Ring puckering of 1,3-benzoxathiole

Let x measure the puckering of the five-membered ring in 1,3-benzoxathiole (SMILES c1ccc2c(c1)OCS2), as mass-weighted distance from planarity along a relaxed path, in units of 2 √u Å. In cm⁻¹, on the whole line,

H = −4.21 d²/dx² + V, V = −1109.7x² + 600.8x⁴.

V was fitted to MP2/def2-TZVP energies for |x| ≤ 1.2 (rms error 3 cm⁻¹); the rounded numbers define H. Bound the lowest even and odd levels, E₀ and E₁, and their difference δ. All claims are about this model, not about experiment.

Bounds, including derived ones and any figure marked "at most", are rounded outwards (lower ones down, upper ones up). Widths, ratios and the percentage come from the printed numbers.

V has minima of −512.41 at x = ±0.961, with harmonic quantum 193.3. A tangent to V as a function of x² is an oscillator that lies under it:

V ≈ −513.5 + 1.1792x² + 600.8(x² − 0.9245)².

Dropping the last term gives E₀ ≥ −511.3, from −513.50 + √(4.21·1.1792). That falls short of the best upper bound below by 99% of the zero-point energy, 94.24. The tangent at x² = 0.933 gives E₁ ≥ −502.3, from −522.99 + 3√(4.21·11.3928).

Bazley and Fox keep part of what was dropped: R² ≥ RPR for any projector P. For that take

V = −2649.528 + 1413.66x² + 600.8(x² − 2.1)².

Its oscillator has states |n⟩ at −2649.528 + 77.1460(2n + 1), and R = x² − 2.1 has ⟨n|R|n⟩ = 0.02729(2n + 1) − 2.1 and ⟨n + 2|R|n⟩ = 0.02729√((n + 1)(n + 2)). The rest of V is 600.8R². With P on the first N states of a given parity, only finitely many levels move. For N = 1, R|0⟩ = −2.073|0⟩ + 0.03859|2⟩, so the even block is

[8.7, −48.1; −48.1, −2262.9],

with lowest eigenvalue at least −2264; the first unmoved even level is −1955. The smaller of the two bounds E₀, and is still below the tangent bound. Upper ends in the table are Ritz values in the same N + 1 states.

N | E₀ | E₁ | δ | width/final δ | time
1 | [−2264, −62] | [−2110, −98] | [−2048, 2166] | 3100000 | 8 ms
2 | [−1957, −156] | [−1803, −204] | [−1647, 1753] | 2500000 | 7 ms
4 | [−1344, −326] | [−1192, −355] | [−866, 989] | 1400000 | 8 ms
6 | [−741, −405] | [−596, −412] | [−191, 329] | 380000 | 9 ms
8 | [−418.38, −418.05] | [−418.43, −418.15] | [−0.38, 0.23] | 450 | 10 ms
10 | [−418.198, −418.166] | [−418.1731, −418.1675] | [−0.008, 0.031] | 29 | 10 ms
12 | [−418.16996, −418.16964] | [−418.16844, −418.16829] | [0.00120, 0.00167] | 0.35 | 10 ms
14 | [−418.1696655, −418.1696633] | [−418.1683142, −418.1683123] | [0.0013491, 0.0013532] | 0.0030 | 20 ms
16 | [−418.169663515, −418.169663497] | [−418.168312518, −418.168312492] | [0.001350979, 0.001351023] | 3.3×10⁻⁵ | 20 ms

The two brackets separate at N = 12. At N = 6 the lower bound on E₀ is off by at most 330 and the upper one by at most 14. The last row also gives E₂ in [−240.76745, −240.76744] and E₃ in [−240.60497, −240.60496]. Since E₀ < V(0) = 0, the ground state of 1,3-benzoxathiole dips at planarity; the higher eigenvalues of the last row's matrices show that exactly 6 levels lie below the barrier. The splitting is 40.501 to 40.503 MHz. E₃ − E₂ is 120 times δ. The semiclassical estimate 193.3·exp(−10.695)/√(eπ) = 0.00150, with the barrier integral at the harmonic level, is 1.11 times δ.

With the same V and other masses, and R chosen afresh for each:

change | kinetic coefficient | N | E₀ | δ | lower end/0.001350979
D for H throughout | 3.15 | 18 | [−430.595, −430.594] | [0.00013990, 0.00013991] | 0.104
T for H throughout | 2.56 | 21 | [−438.487, −438.486] | [2.2428×10⁻⁵, 2.2429×10⁻⁵] | 0.0166

Gaps and ratios use the printed bounds unless stated. Intermediate decimals and uncertified values are each rounded from full precision. The final bounds are the row N = 16, and the worked block is the row N = 1.